Onsager's bound for Ra¹⁵⁺

In atomic units and in the continuum, 73 electrons around a fixed charge 88 have H = Σ (pᵢ²/2 − 88/rᵢ) + Σ 1/rᵢⱼ, with 2628 pairs. Bound the lowest energy E.

Final and intermediate bounds are rounded outwards (lower ones down, upper ones up), with their coefficients rounded in the safe direction. Gaps and percentages come from the printed numbers.

1. Bare shells. The repulsion is positive and can be dropped. The levels −3872/n², with 2n² places each, fill as 2, 8, 18, 32, 13, so E ≥ −3872·(2 + 8/4 + 18/9 + 32/16 + 13/25) ≥ −32990.

2. Screened shells. Let v = δ/(e^(δr) − 1). Lowering the centrifugal 1/r² to v² + δv makes −88v solvable (Eckart), with levels −(88/n − nδ/2)²/2 for all ℓ < n. Once n²δ ≥ 176 a level counts as 0, which is higher. Their filled sum is at least
S = −(88 − δ/2)² − 4(44 − δ)² − 9(88/3 − 3δ/2)² − 16(22 − 2δ)² = −30976 + 2640δ − 177δ²/2, if δ ≥ 7.04, which unbinds n = 5 and leaves 13 of the 73 at zero energy.
A cloud with potential Q(1/r − v) turns p²/2 − 88/r into Q/88 of the screened operator plus 1 − Q/88 of the bare one, and each is filled separately.

3. Onsager's inequality. The kernel (1 − e^(−μr))/r < 1/r is positive definite, and completing its square about a potential u(r)/r with u(0) = 0 gives Σ 1/rᵢⱼ ≥ Σ u(rᵢ)/rᵢ − ½∫(u′² + u″²/μ²)dr − 73μ/2. For u = Q(1 − rv) the integral term is Q²(δ + δ³/(5μ²))(15 − π²)/36, and (15 − π²)/36 < 1/7. The best μ/δ is near (4Q²/2555)^(1/3). Here and below, the rows show the best Q from a scan of integers, and a few others.
Q = 36, μ = 1.3δ: E ≥ (9/22)S − (13/22)·32990 − (1296/7 + 1296/(35·1.3²) + 73·1.3/2)δ ≥ −32170 + 825.4δ − 36.21δ², at least −27480 for δ = 11.
Q = 54, μ = 1.7δ: E ≥ (27/44)S − (17/44)·32990 − (2916/7 + 2916/(35·1.7²) + 73·1.7/2)δ ≥ −31760 + 1112δ − 54.31δ², at least −26080 for δ = 10.
Q = 73, μ = 2δ: E ≥ (73/88)S − (15/88)·32990 − (5329/7 + 5329/(35·2²) + 73·2/2)δ ≥ −31320 + 1317δ − 73.42δ², at least −25420 for δ = 9.
Q = 84, μ = 2.2δ: E ≥ (21/22)S − (1/22)·32990 − (7056/7 + 7056/(35·2.2²) + 73·2.2/2)δ ≥ −31070 + 1390δ − 84.48δ², at least −25360 for δ = 8.2.

4. A trial state. For this bound, take the filling 1s² 2p⁶ 2s² 3d¹⁰ 3s² 3p⁶ 4f¹⁴ 4s² 4p⁶ 4d¹⁰ 5g¹³, which needn't be the atom's own. Average over determinants and drop exchange. By Newton's theorem each pair repels by at most ⟨1/r⟩ of its later member, so each subshell sees a point charge Z* and can be hydrogenic. Within a nodeless one there is a further factor 1 − C(4n, 2n)/16ⁿ, at most 5/8 for 1s, 0.73 for 2p, 0.78 for 3d, 0.81 for 4f and 0.83 for 5g. Some combination of hydrogenic 3d and 4d is orthogonal to the 3d already chosen, and serves as 4d with energy at most −Z*²/32; likewise for 2s, 3s, 3p, 4s and 4p.
1s²: Z* = 88 − 5/16 = 87.6875, energy −2·87.6875²/2 ≤ −7689
2p⁶: Z* = 88 − 2 − 2.5·0.73 = 84.175, energy −6·84.175²/8 ≤ −5314
2s²: Z* = 88 − 8 − 0.5 = 79.5, energy −2·79.5²/8 ≤ −1580
3d¹⁰: Z* = 88 − 10 − 4.5·0.78 = 74.49, energy −10·74.49²/18 ≤ −3082
3s²: Z* = 88 − 20 − 0.5 = 67.5, energy −2·67.5²/18 ≤ −506
3p⁶: Z* = 88 − 22 − 2.5 = 63.5, energy −6·63.5²/18 ≤ −1344
4f¹⁴: Z* = 88 − 28 − 6.5·0.81 = 54.735, energy −14·54.735²/32 ≤ −1310
4s²: Z* = 88 − 42 − 0.5 = 45.5, energy −2·45.5²/32 ≤ −129
4p⁶: Z* = 88 − 44 − 2.5 = 41.5, energy −6·41.5²/32 ≤ −322
4d¹⁰: Z* = 88 − 50 − 4.5 = 33.5, energy −10·33.5²/32 ≤ −350
5g¹³: Z* = 88 − 60 − 6·0.83 = 23.02, energy −13·23.02²/50 ≤ −137
The sum is −21763, and rounding up, E ≤ −21760.

Result: −25360 ≤ E ≤ −21760. Relative to the trial state's total binding, 21760, the gaps are 51.6% (no repulsion) and 16.5% (Onsager). Screening with Q = 84 closes 67.9% of the first gap.

Uncertified slack: at Q = 84 and δ = 8.2 the true one-particle levels are 1s² −3536, 2s² −656, 2p⁶ −650, 3s² −158, 3p⁶ −153, 3d¹⁰ −143, 4s² −25, 4p⁶ −21, 4d¹⁰ −14, 5s² −2.5, 5p⁶ −1.7, 4f¹⁴ −1.0, 6s² −1.00, 5d³ −0.89. They sum to about −15298, against (21/22)S − (1/22)·32990 ≈ −16084, so step 2 loses 786. A numerical mean field with exchange gives −23025, which is 1265 below the trial bound. That leaves 1549 of the gap 3600 to Onsager's step and that estimate's own error.

Second case. Onsager's bound for Pa¹⁸⁺. 73 electrons around a fixed charge 91 have H = Σ (pᵢ²/2 − 91/rᵢ) + Σ 1/rᵢⱼ, with 2628 pairs.

1. Bare shells. The levels −8281/(2n²), with 2n² places each, fill as 2, 8, 18, 32, 13, so E ≥ −(8281/2)·(2 + 8/4 + 18/9 + 32/16 + 13/25) ≥ −35280.

2. Screened shells. Their filled sum is at least
S = −(91 − δ/2)² − 4(91/2 − δ)² − 9(91/3 − 3δ/2)² − 16(91/4 − 2δ)² = −33124 + 2730δ − 177δ²/2, if δ ≥ 7.28, which unbinds n = 5 and leaves 13 of the 73 at zero energy.

3. One kernel for everything. The kernel w = 1/r − v has a positive Fourier transform (Mathieu's inequality), and w(0) = δ/2. So the w-energy of 73 unit charges and a central −Q, self-energies included, isn't negative: Σ 1/rᵢⱼ ≥ QΣ w(rᵢ) − (73 + Q²)δ/4.
Q = 36: E ≥ (36/91)S − (55/91)·35280 − (73/4 + 1296/4)δ ≥ −34430 + 737.7δ − 35.02δ², at least −30560 for δ = 11.
Q = 47: E ≥ (47/91)S − (44/91)·35280 − (73/4 + 2209/4)δ ≥ −34170 + 839.5δ − 45.71δ², at least −30320 for δ = 9.2.
Q = 73: E ≥ (73/91)S − (18/91)·35280 − (73/4 + 5329/4)δ ≥ −33560 + 839.5δ − 71.00δ², at least −31220 for δ = 7.3.

4. Onsager's inequality. The kernel (1 − e^(−μr))/r < 1/r is positive definite, and completing its square about a potential u(r)/r with u(0) = 0 gives Σ 1/rᵢⱼ ≥ Σ u(rᵢ)/rᵢ − ½∫(u′² + u″²/μ²)dr − 73μ/2. The best μ/δ is near (4Q²/2555)^(1/3).
Q = 36, μ = 1.3δ: E ≥ (36/91)S − (55/91)·35280 − (1296/7 + 1296/(35·1.3²) + 73·1.3/2)δ ≥ −34430 + 825.4δ − 35.02δ², at least −29570 for δ = 12.
Q = 54, μ = 1.7δ: E ≥ (54/91)S − (37/91)·35280 − (2916/7 + 2916/(35·1.7²) + 73·1.7/2)δ ≥ −34010 + 1112δ − 52.52δ², at least −28140 for δ = 11.
Q = 73, μ = 2δ: E ≥ (73/91)S − (18/91)·35280 − (5329/7 + 5329/(35·2²) + 73·2/2)δ ≥ −33560 + 1317δ − 71.00δ², at least −27460 for δ = 9.3.
Q = 84, μ = 2.2δ: E ≥ (12/13)S − (1/13)·35280 − (7056/7 + 7056/(35·2.2²) + 73·2.2/2)δ ≥ −33290 + 1390δ − 81.70δ², at least −27380 for δ = 8.5.

5. A trial state.
1s²: Z* = 91 − 5/16 = 90.6875, energy −2·90.6875²/2 ≤ −8224
2p⁶: Z* = 91 − 2 − 2.5·0.73 = 87.175, energy −6·87.175²/8 ≤ −5699
2s²: Z* = 91 − 8 − 0.5 = 82.5, energy −2·82.5²/8 ≤ −1701
3d¹⁰: Z* = 91 − 10 − 4.5·0.78 = 77.49, energy −10·77.49²/18 ≤ −3335
3s²: Z* = 91 − 20 − 0.5 = 70.5, energy −2·70.5²/18 ≤ −552
3p⁶: Z* = 91 − 22 − 2.5 = 66.5, energy −6·66.5²/18 ≤ −1474
4f¹⁴: Z* = 91 − 28 − 6.5·0.81 = 57.735, energy −14·57.735²/32 ≤ −1458
4s²: Z* = 91 − 42 − 0.5 = 48.5, energy −2·48.5²/32 ≤ −147
4p⁶: Z* = 91 − 44 − 2.5 = 44.5, energy −6·44.5²/32 ≤ −371
4d¹⁰: Z* = 91 − 50 − 4.5 = 36.5, energy −10·36.5²/32 ≤ −416
5g¹³: Z* = 91 − 60 − 6·0.83 = 26.02, energy −13·26.02²/50 ≤ −176
The sum is −23553, and rounding up, E ≤ −23550.

Result: −27380 ≤ E ≤ −23550. Relative to the trial state's total binding, 23550, the gaps are 49.8% (no repulsion), 28.7% (Onsager, one kernel) and 16.3% (Onsager). Screening with Q = 84 closes 67.3% of the first gap.

Uncertified slack: at Q = 84 and δ = 8.5 the true one-particle levels are 1s² −3792, 2s² −711, 2p⁶ −706, 3s² −178, 3p⁶ −173, 3d¹⁰ −162, 4s² −34, 4p⁶ −30, 4d¹⁰ −22, 4f¹⁴ −8.3, 5s² −5.6, 5p⁶ −4.5, 5d⁵ −2.7. They sum to about −16892, against (12/13)S − (1/13)·35280 ≈ −17772, so step 2 loses 880. A numerical mean field with exchange gives −24902, which is 1352 below the trial bound. That leaves 1598 of the gap 3830 to Onsager's step and that estimate's own error.